Frustrated O(3) quantum rotors on the triangular lattice

Each site of the infinite triangular lattice has a unit vector n with 3 components, whose squared angular momentum L² has levels l(l + 1). A site has 6 neighbours.
H = ½ Σ L_i² + 2 Σ_⟨ij⟩ n_i·n_j.
Bound the ground-state energy per site, e.

Bounds are rounded outwards (lower ones down, upper ones up). Gaps come from the printed bounds.

Write the coupling as −6n·γn, where the matrix γ has −1/6 on bonds. Since (Σ n)² ≥ 0 on each triangle, −1 ≤ γ ≤ 1/2, and dropping L² gives e ≥ −3. Next give each bond the share |γ_ij| of its ends' kinetic energy. Its ground state is rotation invariant, and there it is |γ_ij| times the pendulum L² − 12 cos θ, with cos θ = −n_i·n_j, which is tridiagonal on the zonal harmonics C_l, since cos θ C_l = ((l + 1)C_(l+1) + l C_(l−1))/(2l + 1). Its off-diagonal entries are negative, so putting any positive numbers in place of the C_l bounds it by the least ratio of a row's value to its C_l. Successive ratios C_l/C_(l−1) = 0.634, 0.414, 0.282, 0.202, 0.176, 1, 1, … give at least −7.626. The shares add up to ½ per site, so e ≥ −3.813.

Completing a square gives L_i² ≥ div F_i − F_i² for any tangent field F_i. For a matrix B = b(γ), let F_i be the part of (Bn)_i tangent to the sphere, and s = n_i·(Bn)_i. Then L_i² ≥ 2(B_ii − s) + s² − (Bn)_i², and s² − 2s ≥ −1. What is left of H is a quadratic form in unit vectors, which its extreme eigenvalue bounds, so
e ≥ tr b − 1/2 − ½ max(b² + 12γ),
with the trace taken per site and the maximum over −1 ≤ γ ≤ 1/2. Closed walks give tr γ² = 6/6² = 1/6, tr γ³ = −12/6³ = −1/18, tr γ⁴ = 90/6⁴, tr γ⁵ = −360/6⁵ and tr γ⁶ = 2040/6⁶, while tr γ = 0.
b = 1.91 − 2.39γ has tr b = 1.91 and b² + 12γ = 3.6481 + 2.8702γ + 5.7121γ² ≤ 6.512, so e ≥ −1.846.
b = 2.4 − 2.96γ − 1.66γ² has tr b ≈ 2.12333 and b² + 12γ = 5.76 − 2.208γ + 0.7936γ² + 9.8272γ³ + 2.7556γ⁴ ≤ 6.256, so e ≥ −1.505.
b = 2.47 − 2.61γ − 2.36γ² − 1.54γ³ has tr b ≈ 2.16222 and b² + 12γ = 6.1009 − 0.8934γ − 4.8463γ² + 4.7116γ³ + 13.6084γ⁴ + 7.2688γ⁵ + 2.3716γ⁶ ≤ 6.148, so e ≥ −1.412.
The spherical model's b = √(6 − 12γ) has tr b ≥ 2.2262 by Gauss quadrature, so e ≥ −1.274.

From above, independent rotors with |ψ|² = exp(κ cos θ), about axes that sum to zero on each triangle, have ⟨cos θ⟩ = m(κ) = coth κ − 1/κ and energy ¼κm − 3m². At κ = 4.3, m = 0.7678 and e ≤ −0.943. If |ψ|² is the distribution of the directions of correlated Gaussian vectors, the bound is only −0.705.

The table collects the lower bounds, by the degree of b. Gaps to −0.943 are relative to the best trial state's |e|, 0.943.
method | e ≥ | gap | seconds
single bonds | −3.813 | 304% | –
degree 1 | −1.846 | 96% | 0.006
degree 2 | −1.505 | 60% | 0.01
degree 3 | −1.412 | 50% | 0.01
degree 5 | −1.325 | 41% | 0.03
degree 8 | −1.291 | 37% | 0.1
square root | −1.274 | 35% | 0.08
So −1.274 ≤ e ≤ −0.943. Second-order perturbation theory gives −(3 × 4)/6 ≈ −2.000, below the proved floor.

With the coupling scaled, and the better lower bound's gap relative to the size of the upper bound:
factor | e ≥ (bonds) | e ≥ (square root) | e ≤ | state | gap
1/8 | −0.1681 | −0.0381 | −0.0198 | Gaussian | 92%
1/4 | −0.548 | −0.131 | −0.071 | Gaussian | 85%
1/2 | −1.531 | −0.426 | −0.243 | Gaussian | 75%
2 | −8.80 | −3.36 | −2.92 | product | 15%
4 | −19.37 | −8.05 | −7.48 | product | 7.6%
16 | −86.49 | −39.60 | −38.58 | product | 2.6%